The first heavy-hole miniband of a Ge/SiGe superlattice with six layers in 9.9 nm

At zero in-plane momentum, a heavy hole's envelope u(z) has H = −(d/dz) p (d/dz) + V, with p = (38.1/m) meV nm² for a relative mass m. These model layers repeat without end:

layer | material | d (nm) | V (meV) | m
1 | Si0.3Ge0.7 | 1 | 210 | 0.22
2 | Ge | 3.5 | 0 | 0.2
3 | Si0.15Ge0.85 | 1.2 | 100 | 0.21
4 | Si0.3Ge0.7 | 0.5 | 210 | 0.22
5 | Ge | 2.5 | 0 | 0.2
6 | Si0.15Ge0.85 | 1.2 | 100 | 0.21

Enclose miniband 1 for all Bloch vectors, in meV.

All bounds are rounded outwards (lower ones down, upper ones up). Widths, gaps and percentages come from the printed bounds.

A free (Neumann) cut lets u jump, so it can only lower the levels. A hard (Dirichlet) one forces u = 0, and can only raise them. Neither leaves any dependence on the Bloch vector. Cutting all six interfaces leaves boxes with levels V + p(jπ/d)², from j = 0 if free and j = 1 if hard. Here p ≈ 173.18, 190.5, 181.4, 173.18, 190.5, 181.4 and pπ²/d² ≈ 1709, 153.5, 1243, 6837, 300.8, 1243. Rounded outwards, the free levels start 0, 0 and the hard ones 154, 301.

Cutting through the middles of layers 1 and 4 leaves two wells.

between layers | lowest free levels ≥ | lowest hard levels ≤
1 and 4 | 37.4, 146.6 | 71.1, 276.5
4 and 1 | 44.4 | 115.5

Sorted, these put miniband 1 in [37.4, 71.1] and miniband 2 above 44.4, which doesn't separate them.

Each level is certified by a count. A layer's solution with end values u and w gives ⟨H − E⟩ = a(u² + w²) − 2buw, where q = √(|E − V|/p), a = pq cot qd and b = pq/sin qd (hyperbolic if E < V). Adding these forms gives an exact Schur complement, a cyclic matrix in which neighbouring interfaces couple by −b (the last by +b if u is antiperiodic). So the levels below E number Σ ⌊qd/π⌋, over layers with E > V, plus that matrix's negative pivots (Wittrick–Williams).

By Floquet theory the bottom of miniband 1 is the first periodic level. At E = 42.2, with p and q unrounded in the later columns:

layer | E − V | q | qd | a | b
1 | −167.8 | 0.9843 | 0.984 | 225.81 | 148.08
2 | 42.2 | 0.4707 | 1.647 | −6.87 | 89.92
3 | −57.8 | 0.5644 | 0.677 | 173.63 | 140.22
4 | −167.8 | 0.9843 | 0.492 | 373.89 | 332.77
5 | 42.2 | 0.4707 | 1.177 | 37.29 | 97.11
6 | −57.8 | 0.5644 | 0.677 | 173.63 | 140.22

From the interface before layer 1, the diagonal is 399.44, 218.94, 166.76, 547.52, 411.18, 210.92 and the corner entry −140.22. These rounded entries have pivots 399, 164, 117, 380, 120, 0.98, of the same signs as the exact ones, so the count is 0 + 0 = 0 and the bottom is above 42.2.

The top of miniband 1 is the first antiperiodic level. At E = 50.6:

layer | E − V | q | qd | a | b
1 | −159.4 | 0.9594 | 0.959 | 223.32 | 149.21
2 | 50.6 | 0.5154 | 1.804 | −23.30 | 100.91
3 | −49.4 | 0.5218 | 0.626 | 170.45 | 141.74
4 | −159.4 | 0.9594 | 0.480 | 372.53 | 333.43
5 | 50.6 | 0.5154 | 1.288 | 28.48 | 102.23
6 | −49.4 | 0.5218 | 0.626 | 170.45 | 141.74

From the interface before layer 1, the diagonal is 393.77, 200.02, 147.15, 542.98, 401.01, 198.93 and the corner entry 141.74. These rounded entries have pivots 394, 143, 76.2, 279, 2.9, −24.3, of the same signs as the exact ones, so the count is 0 + 1 = 1 and the top is below 50.6.

Bisecting on the same count gives the levels for each choice of cut:

cut at | bottom ≥ | top ≤ | excess over the last row's width | time
every interface | 0 | 154 | 1751% | –
every barrier | 37.4 | 71.1 | 305% | 0.2 s
middle of layer 1 only | 38.3 | 54.9 | 99.5% | 93 ms on average
middle of layer 2 only | 39.6 | 67.7 | 238% | –
middle of layer 3 only | 35.1 | 64.0 | 247% | –
middle of layer 4 only | 41.6 | 55.7 | 69% | –
middle of layer 5 only | 42.16 | 51.73 | 15% | –
middle of layer 6 only | 40.0 | 50.7 | 29% | –
no cut | 42.25 | 50.57 | – | 93 ms

The free cut in layer 1 loses about 4.0 at the bottom. Adding γu² just after it and subtracting γu² just before it changes nothing in the uncut crystal, but makes the bound 41.16 at γ = 35, 42.25 at γ = 70 and 22.96 at γ = 140 meV nm. These γ are chosen from the uncut crystal's edge state, as about half, once and twice its p(du/dz)/u ≈ 70.2 there.

With no cut, the bottom is also at most 42.26 and the top at least 50.56, so the width lies in [8.30, 8.32]. Miniband 2 starts in [69.41, 69.42], so the gap above lies in [18.84, 18.86].